The order of the low levels of He₂H₂⁴⁺ (cis chain, R = 1.5 bohr)

Two electrons move in the continuum around fixed nuclei: H(1), He(1), He(2) and H(2) form a chain with bonds R, bond angles of 120° and a dihedral angle of 0°, where R = 1.5. In atomic units Ĥ = h₁ + h₂ + 1/r₁₂, with h = −∇²/2 − 1/r_H(1) − 2/r_He(1) − 2/r_He(2) − 1/r_H(2). Energies omit the nuclear repulsion, 2·2/1.5 + 4/1.5 + 2·2/2.598 + 1/3 ≈ 7.206. The point group is C2v, with H(1) at (0, −1.50, 0.87), He(1) at (0, −0.75, −0.43), He(2) at (0, 0.75, −0.43) and H(2) at (0, 1.50, 0.87). Levels are numbered 1¹A₁, 2¹A₁, … in each sector. How much of their order can be proved?

Bounds are rounded outwards (lower ones down, upper ones up). Gaps come from the printed numbers.

The states of h below −0.92 are counted by the eigenvalues above 1 of its Birman–Schwinger kernel. Expanding that in 2024 Sturmians, with a bound on the rest, shows that eigenvalue number 28 is at most 0.972, so there are only 27: 11×a₁ + 7×b₂ + 6×b₁ + 3×a₂. Gaussian orbitals |i⟩ approximate those, and 2×b₁ + 4×a₁ + 3×b₂ + a₂ more allow for correlation. Bounds on their residuals prove h ≥ Σ eᵢ|i⟩⟨i| − 0.92(1 − P), where P projects on all 37. These are the main ones used below, with their radius about the centre of charge, their mean inverse distance from each kind of centre (which shows where they sit) and their e:

orbital | √⟨r²⟩ | ⟨1/r_H(1)⟩ | ⟨1/r_He(1)⟩ | e
1a₁ | 1.05 | 0.54 | 1.38 | −4.698
1b₂ | 1.24 | 0.57 | 1.39 | −3.906
2a₁ | 1.68 | 0.74 | 0.67 | −2.784
1b₁ | 1.67 | 0.47 | 0.69 | −2.447
2b₂ | 2.0 | 0.85 | 0.65 | −2.361
3a₁ | 2.1 | 0.53 | 0.65 | −2.184
4a₁ | 2.1 | 0.44 | 0.64 | −1.939
1a₂ | 2.2 | 0.46 | 0.54 | −1.765
3b₂ | 2.7 | 0.39 | 0.54 | −1.690

Without repulsion a configuration has its bare energy, the sum of its e. A state with an electron outside P is only known to lie above −4.698 − 0.92 = −5.618, a ceiling on every bound from these orbitals. Bazley's projection restores part of the repulsion: by Cauchy–Schwarz, 1/r₁₂ is at least the operator that is (Q r₁₂ Q)⁻¹ on a set Q of configurations and 0 elsewhere, so that replacement lowers every level. Here Q holds all 1369 products, and the true Ĥ in the same space gives upper bounds (28 s). Each gap is relative to the level's distance below the one-electron ion at −4.694.

level | leading configuration (uncertified) | its bare energy | lower | upper | gap
1¹A₁ | (1a₁)² 94% | −4.698 − 4.698 = −9.396 | −8.499 | −8.451 | 1.3%
1³B₂ | 1a₁ 1b₂ 99% | −4.698 − 3.906 = −8.604 | −7.995 | −7.978 | 0.52%
1¹B₂ | 1a₁ 1b₂ 93% | −4.698 − 3.906 = −8.604 | −7.513 | −7.416 | 3.6%
2¹A₁ | (1b₂)² 85% | −3.906 − 3.906 = −7.812 | −6.966 | −6.896 | 3.2%
1³A₁ | 1a₁ 2a₁ 97% | −4.698 − 2.784 = −7.482 | −6.949 | −6.929 | 0.89%
3¹A₁ | 1a₁ 2a₁ 88% | −4.698 − 2.784 = −7.482 | −6.862 | −6.817 | 2.1%
1³B₁ | 1a₁ 1b₁ 97% | −4.698 − 2.447 = −7.145 | −6.572 | −6.556 | 0.86%
2³B₂ | 1a₁ 2b₂ 96% | −4.698 − 2.361 = −7.059 | −6.566 | −6.548 | 0.97%
2¹B₂ | 1a₁ 2b₂ 82% | −4.698 − 2.361 = −7.059 | −6.540 | −6.509 | 1.7%
1¹B₁ | 1a₁ 1b₁ 94% | −4.698 − 2.447 = −7.145 | −6.490 | −6.459 | 1.8%
2³A₁ | 1a₁ 3a₁ 95% | −4.698 − 2.184 = −6.882 | −6.364 | −6.348 | 0.97%
4¹A₁ | 1a₁ 3a₁ 90% | −4.698 − 2.184 = −6.882 | −6.289 | −6.255 | 2.2%
3³A₁ | 1a₁ 4a₁ 95% | −4.698 − 1.939 = −6.637 | −6.141 | −6.120 | 1.5%
3³B₂ | 1b₂ 2a₁ 95% | −3.906 − 2.784 = −6.690 | −6.141 | −6.118 | 1.6%
5¹A₁ | 1a₁ 4a₁ 87% | −4.698 − 1.939 = −6.637 | −6.102 | −6.060 | 3.1%
3¹B₂ | 1b₂ 2a₁ 80% | −3.906 − 2.784 = −6.690 | −6.061 | −6.006 | 4.2%
1¹A₂ | 1a₁ 1a₂ 82% | −4.698 − 1.765 = −6.463 | −6.022 | −6.005 | 1.3%
1³A₂ | 1a₁ 1a₂ 90% | −4.698 − 1.765 = −6.463 | −6.010 | −5.992 | 1.4%
4³B₂ | 1a₁ 3b₂ 94% | −4.698 − 1.690 = −6.388 | −5.967 | −5.952 | 1.2%
4¹B₂ | 1a₁ 3b₂ 87% | −4.698 − 1.690 = −6.388 | −5.957 | −5.936 | 1.7%

The same calculation puts every other level at −5.891 or above, so exactly 11·1 + 9·3 = 38 states lie lower, counting each level's spin and spatial degeneracy. The proved order is 1¹A₁ < 1³B₂ < 1¹B₂ < {2¹A₁, 1³A₁} < 3¹A₁ < {1³B₁, 2³B₂} < 2¹B₂ < 1¹B₁ < 2³A₁ < 4¹A₁ < {3³A₁, 3³B₂} < {5¹A₁, 3¹B₂, 1¹A₂, 1³A₂} < {4³B₂, 4¹B₂}, with chains of overlapping enclosures in braces. Within braces, 5¹A₁ lies below 1¹A₂ and 1³A₂. Repulsion puts 2¹B₂ below 1¹B₁, although 1a₁ 2b₂ starts 0.086 above 1a₁ 1b₁.

Separate Temple–Lehmann bounds with correlated Gaussians narrow 1¹A₁ to [−8.4554480, −8.4554294], 1³B₂ to [−7.9791497, −7.9791323] and 1¹B₂ to [−7.4272645, −7.4272006].

Where one configuration makes up at least half of both a triplet and a singlet of the same symmetry, the best of these enclosures test Hund's rule. The means are those of the pure configuration in each spin:

configuration | levels | ⟨r₁₂⟩ | ⟨1/r₁₂⟩ | singlet − triplet | lower level
1a₁ 1b₂ | 1³B₂, 1¹B₂ | 1.78, 1.03 | 0.634, 1.32 | [0.5518678, 0.5519491] | triplet
1a₁ 2a₁ | 1³A₁, 3¹A₁ | 2.02, 1.82 | 0.573, 0.721 | [0.067, 0.132] | triplet
1a₁ 1b₁ | 1³B₁, 1¹B₁ | 1.90, 1.69 | 0.613, 0.758 | [0.066, 0.113] | triplet
1a₁ 2b₂ | 2³B₂, 2¹B₂ | 2.20, 2.17 | 0.530, 0.619 | [0.008, 0.057] | triplet
1a₁ 3a₁ | 2³A₁, 4¹A₁ | 2.12, 2.02 | 0.562, 0.693 | [0.059, 0.109] | triplet
1a₁ 4a₁ | 3³A₁, 5¹A₁ | 2.16, 2.13 | 0.541, 0.616 | [0.018, 0.081] | triplet
1b₂ 2a₁ | 3³B₂, 3¹B₂ | 2.04, 1.97 | 0.577, 0.669 | [0.057, 0.135] | triplet
1a₁ 1a₂ | 1³A₂, 1¹A₂ | 2.31, 2.29 | 0.510, 0.551 | [−0.030, 0.005] | undecided
1a₁ 3b₂ | 4³B₂, 4¹B₂ | 2.59, 2.57 | 0.463, 0.513 | [−0.005, 0.031] | undecided